Diamagnetism and the Landau bound combined

(a) A particle in the plane has H = Π² + V, where Π = p − A and ħ = 2m = 1. The field curl A is B = r²/2 + 2, and V = r⁴ − 4r². Enclose its lowest energy E₀ over all angular momenta.
(b) As in (a), with B = r² + 2.
(c) As in (a), with B = 4r² + 2.

Bounds are rounded outwards (lower ones down, upper ones up). Gaps and percentages come from the rounded numbers as printed.

(a) As [Π₁, Π₂] = iB, Π² − B is a square. By the diamagnetic inequality also Π² ≥ div W − W² for any radial field W, with div W = W′ + W/r. Mixing them in shares θ and 1 − θ gives H ≥ U = V + θB + (1 − θ)(div W − W²).

θ = 1 has U = r⁴ − 7r²/2 + 2, and
  U + 17/16 = r⁴ − 7r²/2 + 49/16 = (r² − 7/4)² ≥ 0
so E₀ ≥ −17/16 > −1.07.

θ = 0 with W = r² − r has
  U = r⁴ − 4r² + (−r⁴ + 2r³ − r² + 3r − 2) = 2r³ − 5r² + 3r − 2
  U + 11/5 = 2r³ − 5r² + 3r + 1/5 = 2r(r − 13/10)² + (1/5)(r − 1)² + r/50 ≥ 0
so E₀ ≥ −11/5 = −2.2.

θ = 9/10 with W = 3r² − 7r/2 has
  U = r⁴ − 4r² + (9/10)(r²/2 + 2) + (1/10)(−9r⁴ + 21r³ − 49r²/4 + 9r − 7) = r⁴/10 + 21r³/10 − 191r²/40 + 9r/10 + 11/10
  U + 15/16 = (r − 5/4)²(r²/10 + 47r/20 + 7/160) + (9/10)(r − 71/48)² ≥ 0
so E₀ ≥ −15/16 > −0.94.

Upper bound. Take A azimuthal, of size r³/8 + r. For ψ = re^(iϕ)f(r), f is radial in 4 dimensions and sees the potential r⁶/64 + 5r⁴/4 − 13r²/4 − 2. Take f = (1 + 3r²/2)φ with φ = e^(−9r²/8), so that f′/φ = 3r/4 − 27r³/8. Averaging over the normalized φ², ⟨rⁿ⁺²⟩/⟨rⁿ⟩ = 2(n + 4)/9, so ⟨r²⟩ = 8/9, ⟨r⁴⟩ = 32/27, ⟨r⁶⟩ = 512/243, ⟨r⁸⟩ = 10240/2187 and ⟨r¹⁰⟩ = 81920/6561. Then
  norm = ⟨9r⁴/4 + 3r² + 1⟩ = 8/3 + 8/3 + 1 = 19/3
  kinetic = ⟨729r⁶/64 − 81r⁴/16 + 9r²/16⟩ = 24 − 6 + 1/2 = 37/2
  potential = ⟨9r¹⁰/256 + 183r⁸/64 − 227r⁶/64 − 13r⁴ − 37r²/4 − 2⟩ = 320/729 + 9760/729 − 1816/243 − 416/27 − 74/9 − 2 = −4684/243
and E₀ ≤ (37/2 − 4684/243)/(19/3) = −377/3078 < −0.12.

So −0.94 ≤ E₀ ≤ −0.12, a gap of 29% of ⟨Π²⟩ (2.84). Numerically (uncertified) E₀ ≈ −0.152. On the same scale the lower bounds −1.07, −2.20 and −0.94 miss it by 32%, 72% and 28%, and the upper by 1.1%.

(b) θ = 1 has U = r⁴ − 3r² + 2, and
  U + 1/4 = r⁴ − 3r² + 9/4 = (r² − 3/2)² ≥ 0
so E₀ ≥ −1/4 = −0.25.

θ = 0 with W = r² − r has
  U = r⁴ − 4r² + (−r⁴ + 2r³ − r² + 3r − 2) = 2r³ − 5r² + 3r − 2
  U + 11/5 = 2r³ − 5r² + 3r + 1/5 = 2r(r − 13/10)² + (1/5)(r − 1)² + r/50 ≥ 0
so E₀ ≥ −11/5 = −2.2.

θ = 9/10 with W = 3r² − 3r has
  U = r⁴ − 4r² + (9/10)(r² + 2) + (1/10)(−9r⁴ + 18r³ − 9r² + 9r − 6) = r⁴/10 + 9r³/5 − 4r² + 9r/10 + 6/5
  U + 1/5 = r⁴/10 + 9r³/5 − 4r² + 9r/10 + 7/5 = r(r − 5/4)²(r/10 + 41/20) + (31/32)(r − 6/5)² + 7r/320 + 1/200 ≥ 0
so E₀ ≥ −1/5 = −0.2.

Upper bound. Take A azimuthal, of size r³/4 + r. For ψ = re^(iϕ)f(r), f is radial in 4 dimensions and sees the potential r⁶/16 + 3r⁴/2 − 7r²/2 − 2. Take f = (1 + 3r²/2)φ with φ = e^(−5r²/4), so that f′/φ = r/2 − 15r³/4. Averaging over the normalized φ², ⟨rⁿ⁺²⟩/⟨rⁿ⟩ = (n + 4)/5, so ⟨r²⟩ = 4/5, ⟨r⁴⟩ = 24/25, ⟨r⁶⟩ = 192/125, ⟨r⁸⟩ = 384/125 and ⟨r¹⁰⟩ = 4608/625. Then
  norm = ⟨9r⁴/4 + 3r² + 1⟩ = 54/25 + 12/5 + 1 = 139/25
  kinetic = ⟨225r⁶/16 − 15r⁴/4 + r²/4⟩ = 108/5 − 18/5 + 1/5 = 91/5
  potential = ⟨9r¹⁰/64 + 57r⁸/16 − 53r⁶/16 − 27r⁴/2 − 19r²/2 − 2⟩ = 648/625 + 1368/125 − 636/125 − 324/25 − 38/5 − 2 = −9792/625
and E₀ ≤ (91/5 − 9792/625)/(139/25) = 1583/3475 < 0.456.

So −0.200 ≤ E₀ ≤ 0.456, a gap of 20% of ⟨Π²⟩ (3.36). Numerically (uncertified) E₀ ≈ 0.4236. On the same scale the lower bounds −0.250, −2.200 and −0.200 miss it by 20%, 78% and 19%, and the upper by 0.96%.

(c) θ = 1 has U = r⁴ + 2, and so E₀ ≥ 2.

θ = 0 with W = r² − r has
  U = r⁴ − 4r² + (−r⁴ + 2r³ − r² + 3r − 2) = 2r³ − 5r² + 3r − 2
  U + 11/5 = 2r³ − 5r² + 3r + 1/5 = 2r(r − 13/10)² + (1/5)(r − 1)² + r/50 ≥ 0
so E₀ ≥ −11/5 = −2.2.

θ = 9/10 with W = 11r²/4 + 1/2 has
  U = r⁴ − 4r² + (9/10)(4r² + 2) + (1/10)(−121r⁴/16 − 11r²/4 + 33r/4 − 1/4 + 1/(2r)) = 39r⁴/160 − 27r²/40 + 33r/40 + 71/40 + 1/(20r)
  r(U − 17/8) = 39r⁵/160 − 27r³/40 + 33r²/40 − 7r/20 + 1/20 = (r − 1/3)²[(39/160)r(r − 1)² + (13/20)(r − 67/104)² + 1941/16640] + (1849/74880)(r − 23/43)² ≥ 0
so E₀ ≥ 17/8 = 2.125.

Upper bound. Take A azimuthal, of size r³ + r. Radial states see the potential r⁶ + 3r⁴ − 3r². Take ψ = (1 + 3r²/2)φ with φ = e^(−7r²/4), so that ψ′/φ = −21r³/4 − r/2. Averaging over the normalized φ², ⟨rⁿ⁺²⟩/⟨rⁿ⟩ = (n + 2)/7, so ⟨r²⟩ = 2/7, ⟨r⁴⟩ = 8/49, ⟨r⁶⟩ = 48/343, ⟨r⁸⟩ = 384/2401 and ⟨r¹⁰⟩ = 3840/16807. Then
  norm = ⟨9r⁴/4 + 3r² + 1⟩ = 18/49 + 6/7 + 1 = 109/49
  kinetic = ⟨441r⁶/16 + 21r⁴/4 + r²/4⟩ = 27/7 + 6/7 + 1/14 = 67/14
  potential = ⟨9r¹⁰/4 + 39r⁸/4 + 13r⁶/4 − 6r⁴ − 3r²⟩ = 8640/16807 + 3744/2401 + 156/343 − 48/49 − 6/7 = 11622/16807
and E₀ ≤ (67/14 + 11622/16807)/(109/49) < 2.463.

So 2.125 ≤ E₀ ≤ 2.463, a gap of 8.6% of ⟨Π²⟩ (3.93). Numerically (uncertified) E₀ ≈ 2.4303. On the same scale the lower bounds 2.000, −2.200 and 2.125 miss it by 11%, 118% and 7.8%, and the upper by 0.83%.